Building a superpotential for the Hellmann pseudopotential, one function at a time

In the continuum in three dimensions, H = −½∇² + V(r) in atomic units, with V(r) = −1/r + 20e^(−r)/r. Bound the lowest level E with ℓ = 0 and with ℓ = 1 by factorizing H. Errors are relative to the binding energy.

Bounds are rounded outwards (lower ones down, upper ones up). Errors come from the printed numbers, unless stated otherwise.

For ℓ = 0 and any φ(r), let A = d/dr − 1/r + φ. On reduced radial functions H = ½A†A + L, where L = V + ½(φ′ + 2φ/r − φ²), so E ≥ inf L (Barta), as A†A ≥ 0. If the solution of Au = 0 has a finite norm and energy, it gives the upper bound ⟨L⟩. Maximizing inf L is a convex problem. Of 26 candidate terms, each step adds the one that does best and can be rounded and proved in interval arithmetic, with near ties going to the shorter formula. A few of the others, picked by rank, are compared with it, using unrounded and uncertified optima. The tables give each step's bounds, L at a few radii, and the time to round and prove the lower bound. Errors are measured from the middle of the node count's interval.

1. Alone, r e^(−0.0025r²) leaves an error of 32%. Using r/(400 + r²) instead would make it about the same, and using r/√(100 + r²) instead would make it 1.1 times as large. With φ = 0.05r e^(−0.0025r²), L = −1/r + 0.075e^(−0.0025r²) − 0.000125r²e^(−0.0025r²) − 0.00125r²e^(−0.005r²) + 20e^(−r)/r ≥ −0.134, tightest at r ≈ 5.3 and 14.
2. Adding e^(−0.5r) removes 74% of the error. That gain would be 49% as large with r e^(−0.5r), 31% with a constant and 13% with 1/√r. With φ = 0.042r e^(−0.0025r²) − 2e^(−0.5r), L = −1/r + 0.063e^(−0.0025r²) − 0.000105r²e^(−0.0025r²) − 0.000882r²e^(−0.005r²) − 2e^(−0.5r)/r + 0.5e^(−0.5r) + 0.084r e^(−0.0025r(200 + r)) + 20e^(−r)/r − 2e^(−r) ≥ −0.1098, tightest at r ≈ 4.6 and 13.
3. Adding r e^(−0.5r) removes 82% of the error. That gain would be 98% as large with r e^(−0.04r²), 80% with e^(−0.2r) and 76% with 1/√r. With φ = 0.037r e^(−0.0025r²) − 3.6e^(−0.5r) + 0.3r e^(−0.5r), φ′ = 0.000185(200 − r²)e^(−0.0025r²) + 1.8e^(−0.5r) + 0.15(2 − r)e^(−0.5r) and L ≥ −0.103, tightest at r ≈ 4.1 and 8.3.
4. Adding r e^(−0.25r²) removes 58% of the error. That gain would be 93% as large with e^(−0.2r). With φ = 0.037r e^(−0.0025r²) − 3.47e^(−0.5r) + 0.261r e^(−0.5r) − 0.15r e^(−0.25r²), φ′ = 0.000185(200 − r²)e^(−0.0025r²) + 1.735e^(−0.5r) + 0.1305(2 − r)e^(−0.5r) + 0.075(r² − 2)e^(−0.25r²) and L ≥ −0.10214, tightest at r ≈ 3.1, 5.2 and 8.6.
5. Adding r/(400 + r²) removes 46% of the error. That gain would be 91% as large with r/√(400 + r²). With φ = 0.005r e^(−0.0025r²) − 3.53e^(−0.5r) + 0.276r e^(−0.5r) − 0.133r e^(−0.25r²) + 12.717r/(400 + r²), φ′ = 0.000025(200 − r²)e^(−0.0025r²) + 1.765e^(−0.5r) + 0.138(2 − r)e^(−0.5r) + 0.0665(r² − 2)e^(−0.25r²) − 12.717(20 + r)(r − 20)/(400 + r²)² and L ≥ −0.10185, tightest at r ≈ 3.2, 5.3, 7.9 and 13.

A validated node count gives −0.1015048 < E < −0.1015047.
step | lower | error | upper | error | L(3) | L(5.1) | L(7.3) | L(10) | L(20) | time
1 | −0.134 | 32% | u ∉ L² | – | 0.060 | −0.133 | −0.126 | −0.127 | −0.108 | 20 ms
2 | −0.1098 | 8.2% | u ∉ L² | – | −0.0301 | −0.1083 | −0.1024 | −0.1062 | −0.0900 | 30 ms
3 | −0.103 | 1.5% | u ∉ L² | – | −0.0867 | −0.1021 | −0.1028 | −0.1026 | −0.0803 | 50 ms
4 | −0.10214 | 0.63% | u ∉ L² | – | −0.10192 | −0.10214 | −0.10204 | −0.10201 | −0.0803 | 90 ms
5 | −0.10185 | 0.34% | −0.101456 | 0.048% | −0.10137 | −0.10183 | −0.10181 | −0.10177 | −0.09614 | 0.2 s

Refitting without one term multiplies the final unrounded error by 1.1 (r e^(−0.0025r²)), 29 (e^(−0.5r)), 9.5 (r e^(−0.5r)), 3.0 (r e^(−0.25r²)) and 1.9 (r/(400 + r²)). At step 5 the dual optimum (uncertified), the lowest-energy distribution that these terms can't rule out, puts probabilities 0.056, 0.306, 0.466 and 0.172 at r ≈ 3.22, 5.35, 7.80 and 12.6. Its ⟨r⟩ ≈ 7.62 and ⟨V⟩ ≈ −0.128 compare with the true 7.63 and −0.128.

For ℓ = 1, L = V + ½(φ′ + 4φ/r − φ²).

1. Alone, r e^(−0.0025r²) leaves an error of 16%. Using r/(100 + r²) instead would make it about the same, and using r/√(25 + r²) instead would make it about the same. With φ = 0.045r e^(−0.0025r²), L = −1/r + 0.1125e^(−0.0025r²) − 0.0001125r²e^(−0.0025r²) − 0.0010125r²e^(−0.005r²) + 20e^(−r)/r ≥ −0.0928, tightest at r ≈ 5.2.
2. Adding r e^(−0.01r²) removes 30% of the error. That gain would be 90% as large with r/(100 + r²). With φ = 0.037r e^(−0.0025r²) + 0.018r e^(−0.01r²), L = −1/r + 0.0925e^(−0.0025r²) − 0.0000925r²e^(−0.0025r²) − 0.0006845r²e^(−0.005r²) + 0.045e^(−0.01r²) − 0.00018r²e^(−0.01r²) − 0.000666r²e^(−0.0125r²) − 0.000162r²e^(−0.02r²) + 20e^(−r)/r ≥ −0.089, tightest at r ≈ 5.7 and 12.
3. Adding e^(−0.5r) removes 50% of the error. That gain would be 57% as large with 1/(2 + r). With φ = 0.03r e^(−0.0025r²) + 0.026r e^(−0.01r²) − 1.2e^(−0.5r), φ′ = 0.00015(200 − r²)e^(−0.0025r²) + 0.00052(50 − r²)e^(−0.01r²) + 0.6e^(−0.5r) and L ≥ −0.0845, tightest at r ≈ 4.8 and 11.

A validated node count gives −0.07997 < E < −0.07996.
step | lower | error | upper | error | L(3) | L(5.8) | L(8.4) | L(12) | L(20) | time
1 | −0.0928 | 16% | u ∉ L² | – | 0.0989 | −0.0908 | −0.0811 | −0.0871 | −0.0800 | 20 ms
2 | −0.089 | 11% | u ∉ L² | – | 0.1154 | −0.0889 | −0.0867 | −0.0887 | −0.0689 | 40 ms
3 | −0.0845 | 5.7% | u ∉ L² | – | 0.0111 | −0.0818 | −0.0822 | −0.0836 | −0.0606 | 50 ms

At step 3 the dual optimum (uncertified), the lowest-energy distribution that these terms can't rule out, puts probabilities 0.33 and 0.67 at r ≈ 4.78 and 10.5. Its ⟨r⟩ ≈ 8.61 and ⟨V⟩ ≈ −0.121 compare with the true 8.79 and −0.118.